A lower bound on the ³D° energy of Re⁶⁹⁺, starting from three moments of the distance between electrons

In Re⁶⁹⁺, N = 6 electrons move around a fixed nucleus of charge Z = 75. In atomic units their nonrelativistic Hamiltonian is H = Σ h_i + Σ 1/r_ij, with h = −½∇² − Z/r and the second sum over the 15 pairs. We bound E, the lowest energy with total spin S = 1, orbital angular momentum L = 2 and odd parity, in the continuum and not just in a basis set. H conserves those and the z components of S and L, so we fix them all. States and levels of H always mean those of this sector. Working is shown rounded, but the final bounds have been verified in interval arithmetic from the exact integrals. Bounds on E are rounded outwards, and the windows between them come from the printed numbers. Some other working uses unrounded values, so its last digits may not match, and a number printed as zero may only be small.

Shells and pairs
The levels of h are −Z²/2n², which is −2812.5 for the K shell (1s) and −703.125 for the L shell (2s and 2p). Call everything orthogonal to them external, or X. There h ≥ −Z²/18 = −312.5. The lowest occupation of the shells is K²L⁴, with a one-electron energy of −(3/2)Z² = −8437.5. Its only ³D° term comes from the configuration 1s² 2s 2p³.

The mean of any function of r₁₂ in a pair state is a combination of the direct and exchange radial integrals F^k and G^k of its k-th Legendre component. For Z = 1 these are:
integral | r₁₂ | 1/r₁₂ | 1/r₁₂²
F⁰(1s,1s) | 35/16 | 5/8 | 2/3
F⁰(1s,2s) | 1007/162 | 17/81 | 0.09007
G⁰(1s,2s) | −896/19683 | 16/729 | 512/10935
F⁰(1s,2p) | 2549/486 | 59/243 | 0.08833
G¹(1s,2p) | −896/2187 | 112/2187 | 256/3645
F⁰(2s,2s) | 2167/256 | 77/512 | 4/105
F⁰(2s,2p) | 2001/256 | 83/512 | 17/420
G¹(2s,2p) | −837/256 | 45/512 | 3/56
F⁰(2p,2p) | 1815/256 | 93/512 | 11/210
F²(2p,2p) | −165/256 | 45/512 | 2/21

They scale as 1/Z, Z and Z². Here are the pair states at Z = 75, with the mean number of pairs that the ³D° term has in each.
pair | number | integrals | ⟨r₁₂⟩ | ⟨1/r₁₂⟩ | ⟨1/r₁₂²⟩
1s² ¹S | 1 | F⁰ | 0.02917 | 46.88 | 3750
1s2s ¹S | 1/2 | F⁰ + G⁰ | 0.08227 | 17.39 | 770.0
1s2s ³S | 3/2 | F⁰ − G⁰ | 0.08349 | 14.09 | 243.3
1s2p ¹P° | 3/2 | F⁰ + (1/3)G¹ | 0.06811 | 19.49 | 628.5
1s2p ³P° | 9/2 | F⁰ − (1/3)G¹ | 0.07175 | 16.93 | 365.2
2s² ¹S | 0 | F⁰ | 0.1129 | 11.28 | 214.3
2s2p ¹P° | 1/2 | F⁰ + (1/3)G¹ | 0.08969 | 14.36 | 328.1
2s2p ³P° | 5/2 | F⁰ − (1/3)G¹ | 0.1187 | 9.961 | 127.2
2p² ¹S | 0 | F⁰ + (2/5)F² | 0.09109 | 16.26 | 508.9
2p² ³P | 3/2 | F⁰ − (1/5)F² | 0.09625 | 12.30 | 187.5
2p² ¹D | 3/2 | F⁰ + (1/25)F² | 0.09419 | 13.89 | 316.1
The pairs 2s² ¹S and 2p² ¹S have the same symmetry. The element between them, −G¹(2s,2p)/√3, is 0.02517 for r₁₂ and −3.806 for 1/r₁₂.

The upper bound
Summed over the pairs, the repulsion is 46.88 + (1/2)·17.39 + (3/2)·14.09 + (3/2)·19.49 + (9/2)·16.93 + (1/2)·14.36 + (5/2)·9.961 + (3/2)·12.30 + (3/2)·13.89 = 253.5, so the hydrogenic state has the energy −8184.0. With Z − q in place of Z in its orbitals, it has −(3/2)(Z² − q²) + 3.380(Z − q). That is least at q = 1.13, and gives E ≤ −8185.9. Hydrogenic orbitals with the separate charges 74.6 for 1s, 73.4 for 2s and 72.4 for 2p, made orthogonal in order of n, give E ≤ −8187.2.

A first lower bound
Bazley's inequality says that 1/r₁₂ ≥ Π(Π r₁₂ Π)⁻¹Π for any projector Π on pair states. For each pair we may choose Π according to where the other electrons are, since that commutes with everything that acts on the pair. Take Π to project on the KK, KL or LL pair states, whichever makes the number of K electrons 2. The resulting Hamiltonian conserves the occupation of the shells. With two K electrons, each pair within the K and L shells keeps a repulsion of 1/⟨r₁₂⟩. The exception is 2s² ¹S with 2p² ¹S, whose 2 × 2 matrix has to be inverted. That gives them 9.442 and 11.70, with −2.609 between them. All other pairs keep nothing.

In K²L⁴ the repulsion kept is 34.29 + (1/2)·12.15 + (3/2)·11.98 + (3/2)·14.68 + (9/2)·13.94 + (1/2)·11.15 + (5/2)·8.421 + (3/2)·10.39 + (3/2)·10.62 = 201.2, which gives an energy of −8236.3. In K²L³X, the K and L electrons must have spin 1/2 or 3/2. Of such terms, 1s² 2s² 2p with 1s² 2p³ ²P° keeps the least repulsion, 34.29 + 12.15 + 3·11.98 + (1/2)·14.68 + (3/2)·13.94 + 9.442 + (1/2)·11.15 + (3/2)·8.421 = 138.3 in 1s² 2s² 2p, likewise 151.3 in 1s² 2p³, and −2.1 between them. The lower eigenvalue of that matrix is 137.9. In the same way, each other occupation that occurs in the sector has a floor under its energy.
occupation | one-electron energy ≥ | lowest term | repulsion kept | floor
K²L³X | −8046.9 | 1s² 2s² 2p with 1s² 2p³ ²P° | 137.9 | −7908.9
K²L²X² | −7656.2 | 1s² 2s² with 1s² 2p² ¹S | 91.2 | −7565.0
KL⁵ | −6328.1 | – | 0 | −6328.1
KL⁴X | −5937.5 | – | 0 | −5937.5
KL³X² | −5546.9 | – | 0 | −5546.9
L⁵X | −3828.1 | – | 0 | −3828.1
L⁴X² | −3437.5 | – | 0 | −3437.5
Of the remaining occupations that symmetry doesn't rule out, K²LX³ has the lowest floor, −7207.3.
Every floor is higher, so E ≥ −8236.3.

Spending the spare energy
The other occupations have energy to spare, and we can trade it for more repulsion in the lowest one. Write V = 1/r₁₂, W = Π(Π r₁₂ Π)⁻¹Π and Q = 1 − Π. Bazley's inequality loses Δ = ΠVΠ − W. For any operator Y, expanding (1 − r₁₂Y)†V(1 − r₁₂Y) ≥ 0 gives V ≥ Y + Y† − Y†r₁₂Y. With Y = (1 − τ)W + τVΠ, that is V ≥ ΠVΠ − (1 − τ)²Δ + τ(QVΠ + ΠVQ). The last term takes the pair out of Π, and we remove it by completing a square with any κ > 0:
V ≥ ΠVΠ − (1 − τ)²Δ − τ²σ²/κ − κQ, where σ² = ΠV²Π − (ΠVΠ)².
The best τ is Δκ/(Δκ + σ²), which recovers τΔ. In return, a pair that is outside Π now attracts with strength κ. We use this only where the other electrons' shells are those of K²L⁴ less a pair in Π, with its own κ and τ for KK, KL and LL pairs, and keep Bazley's inequality elsewhere.

For example, 1s2p ³P° has Δ = 16.93 − 1/0.07175 = 2.99 and σ² = 365.2 − 16.93² = 78.6. For small κ a class of pairs recovers about κΔ²/σ². Q can be divided as well. Let a pair with both electrons external pay κ′ in place of κ. If σ′² is the share of σ² that comes from such states, then σ²/κ becomes (σ² − σ′²)/κ + σ′²/κ′. Finding σ′² takes further exact integrals, beyond the three moments. Summed over the pairs:
pairs | Δ | σ² | σ′² | Δ²/σ²
KK | 12.6 | 1553 | 1078 | 0.10
KL | 26.5 | 1027 | 381 | 0.68
LL | 13.2 | 370 | 197 | 0.47

Each other occupation pays for every pair whose removal leaves the same shells as removing a pair from K²L⁴. Its spare energy, the height of its floor above −8236.3, has to cover both that payment and the gain in the bound.
occupation | spare energy | payment
K²L³X | 327.3 | 2κ_KL + 3κ_LL
K²L²X² | 671.3 | κ′_LL
KL⁵ | 1908 | 5κ_KK + 10κ_KL
KL⁴X | 2299 | κ_KK + 4κ_KL
KL³X² | 2689 | κ′_KL
L⁵X | 4408 | 5κ_KK
L⁴X² | 4799 | κ′_KK

The occupation with the least to spare for each payment is K²L³X. A unit of its spare energy buys at first 0.68/2 = 0.34 from KL pairs or 0.47/3 = 0.16 from LL pairs, if κ′ = κ. It pays nothing for KK pairs, so only the other occupations limit κ_KK. We optimize the prices in several forms, to two digits, and note which occupation has the least left over.
form | κ_KK | κ_KL | κ_LL | κ′_KK | κ′_KL | κ′_LL | least left over | gain
all equal | 59 | 59 | 59 | 59 | 59 | 59 | K²L³X | 29.0
only KK pairs | 370 | 0 | 0 | 370 | 0 | 0 | KL⁵ | 9.4
only KK and KL pairs | 150 | 110 | 0 | 150 | 110 | 0 | KL⁵ | 26.5
only KK and LL pairs | 370 | 0 | 100 | 370 | 0 | 100 | K²L³X | 19.8
κ′ = κ in each class | 210 | 80 | 44 | 210 | 80 | 44 | K²L³X | 33.8
all free | 200 | 83 | 40 | 4700 | 2600 | 630 | K²L²X² | 40.6

The proof
KK pairs: σ²/κ is 475/200 + 1078/4700 = 2.60, so take τ = 0.83 ≈ 12.6/(12.6 + 2.60). The loss is 0.17²·12.6 + 0.83²·2.60 = 2.16.
KL pairs: σ²/κ is 646/83 + 381/2600 = 7.93, so take τ = 0.77 ≈ 26.5/(26.5 + 7.93). The loss is 0.23²·26.5 + 0.77²·7.93 = 6.10.
LL pairs: σ²/κ is 173/40 + 197/630 = 4.63, so take τ = 0.74 ≈ 13.2/(13.2 + 4.63). The loss is 0.26²·13.2 + 0.74²·4.63 = 3.43.
So K²L⁴ keeps a repulsion of 253.5 − 11.7 = 241.8, for an energy of −8195.7. After paying, the lowest other floors are −7565.0 − 630 = −8195.0 for K²L²X², −7908.9 − 2·83 − 3·40 = −8194.9 for K²L³X and −6328.1 − 5·200 − 10·83 = −8158.1 for KL⁵.

Result
−8195.7 ≤ E ≤ −8187.2. The window of 8.5 is 3.4% of the hydrogenic state's repulsion, where Bazley's inequality alone left 49.1.